Free energy of the Blume–Capel model on a three-dimensional net with coordination 6 and 8

The infinite net has sites A and B in each cell (x,y,z). The bonds are A–A(0,0,1), A–B, A–B(1,0,0), A–B(0,−1,0), A–B(1,−1,0), B–B(0,1,0), B–B(0,1,1) and their translates, where a bare letter means cell 0. Each site has a spin σ = +1, 0 or −1. The Boltzmann weight has a factor (8/7)^(σᵢσⱼ) for each bond. Z sums these weights on a box of N sites with free boundaries. Bound p = lim (ln Z)/N, which is −βf per site.

Bounds are rounded outwards (lower ones down, upper ones up). Gaps and percentages come from the printed numbers.

The best product state found is uniform. Its mean log weight is zero, so its entropy gives p ≥ 1.0986 (Gibbs–Bogoliubov).

Order the sites by z, then y, then x, then letter, and write the weight as a product of one factor W per site, which depends on that site and on a few earlier ones, its shield. Summing over the last site turns its W into a number R(shield), and so on backwards, so each site multiplies Z by between min R and max R. Moving a positive factor from some sites in one W to their translates in another leaves p unchanged, and can make R more even. Each site is numbered 0, and its shield 1, 2, … is the first k of its list, but always includes those before the semicolon, with which it interacts.
A: B(1,−1,0), B(0,−1,0), A(0,0,−1); A(−1,0,0), B(1,−1,−1), B(0,−1,−1), A(0,1,−1), B(1,0,−1), B(0,0,−1)
B: A, A(−1,0,0), B(0,−1,0), B(0,−1,−1); B(−1,0,0), B(0,0,−1), A(0,1,−1), A(−1,1,−1), B(1,−1,0)
Shield states are listed up to reversing all spins.

With nothing moved, only the sites that interact with site 0 matter.
A: W = (8/7)^(σ₀σ₁ + σ₀σ₂ + σ₀σ₃), so R(+++) = 1.493 + 1 + 0.670 = 3.163, R(++0) = R(+0+) = R(0++) = 1.306 + 1 + 0.766 = 3.072, R(+0−) = R(+−0) = R(0+−) = R(000) = 3 = 3.000, and otherwise R = 3.018.
B: W = (8/7)^(σ₀σ₁ + σ₀σ₂ + σ₀σ₃ + σ₀σ₄). The 41 sums run from R(++−−) = 3 = 3.000 to R(++++) = 1.706 + 1 + 0.586 = 3.292.
Hence, rounding outwards, 3.000 × 3.000 ≤ e^(2p) ≤ 3.163 × 3.293, and 1.098 ≤ p ≤ 1.172.

At k = 3, move factors from 1,3 of B to 0,2 of A and 2,3 of B to 0,1 of A.
A: W = (8/7)^(σ₀σ₁ + σ₀σ₂ + σ₀σ₃) · (53/52)^(σ₀σ₁ + σ₀σ₂), so R(+++) = 1.551 + 1 + 0.645 = 3.196, R(++0) = 3.094, R(++−) = 3.030, R(+0+) = R(0++) = 3.082, R(+00) = R(0+0) = 3.023, R(+0−) = R(0+−) = 3.000, R(+−+) = R(+−−) = R(00+) = 3.018, R(+−0) = R(000) = 3 = 3.000.
B: W = (8/7)^(σ₀σ₁ + σ₀σ₂ + σ₀σ₃ + σ₀σ₄) · (52/53)^(σ₁σ₃ + σ₂σ₃). The 41 sums run from R(+++−) = 1.257 + 0.963 + 0.737 = 2.957 to R(++−+) = 1.357 + 1.039 + 0.795 = 3.191.
Hence, rounding outwards, 3.000 × 2.956 ≤ e^(2p) ≤ 3.196 × 3.192, and 1.091 ≤ p ≤ 1.162.

Next, arbitrary moved factors are optimized for each side separately, the lower one by a local search. The upper bound is then the Markov entropy decomposition, which replaces the entropy per site by that of a site given its shield. Gaps are relative to Δ = p − 1.0986, the gain over uniformly random states, which is 0.0154 at the midpoint of the best bounds.
k | shield states | p ≥ | p ≤ | gap/Δ | time
3 | 55 | 1.098 | 1.141 | 279% | 0.09 s
4 | 82 | 1.100 | 1.135 | 227% | 0.1 s
5 | 244 | 1.101 | 1.128 | 175% | 0.2 s
6 | 730 | 1.106 | 1.123 | 110% | 0.4 s
7 | 2,188 | 1.107 | 1.122 | 97% | 0.9 s
8 | 6,562 | 1.1111 | 1.1172 | 40% | 4 s
9 | 19,684 | 1.1111 | 1.1168 | 37% | 27 s

Adding B(1,0,−1) for A and A(−1,1,−1) for B at k = 8 divides the gap by 2.5, while adding B(0,0,−1) for A and B(1,−1,0) for B at k = 9 removes 6.6% of it. The table's lower bounds first beat the product state's at k = 4. The Bethe approximation, 1.1126, is not excluded by the bounds. At k = 5, the upper bound is 1.172 with nothing moved, 1.149 with one-site factors and 1.128 with pairs, as with all factors.

The local distribution that attains the k = 9 upper bound has, uncertified, ⟨σᵢσⱼ⟩ = 0.090 and ⟨σᵢ²⟩ = 0.680, against 0 and 0.667 in the product state. With an added weight w^(σᵢ²) for each site, w = 5/6 gives p ≤ 0.9965 and w = 6/5 gives p ≤ 1.2444. As p is convex in ln w, with slope ⟨σᵢ²⟩, chords to p ≥ 1.1111 prove 0.62 ≤ ⟨σᵢ²⟩ ≤ 0.74, averaged over sites.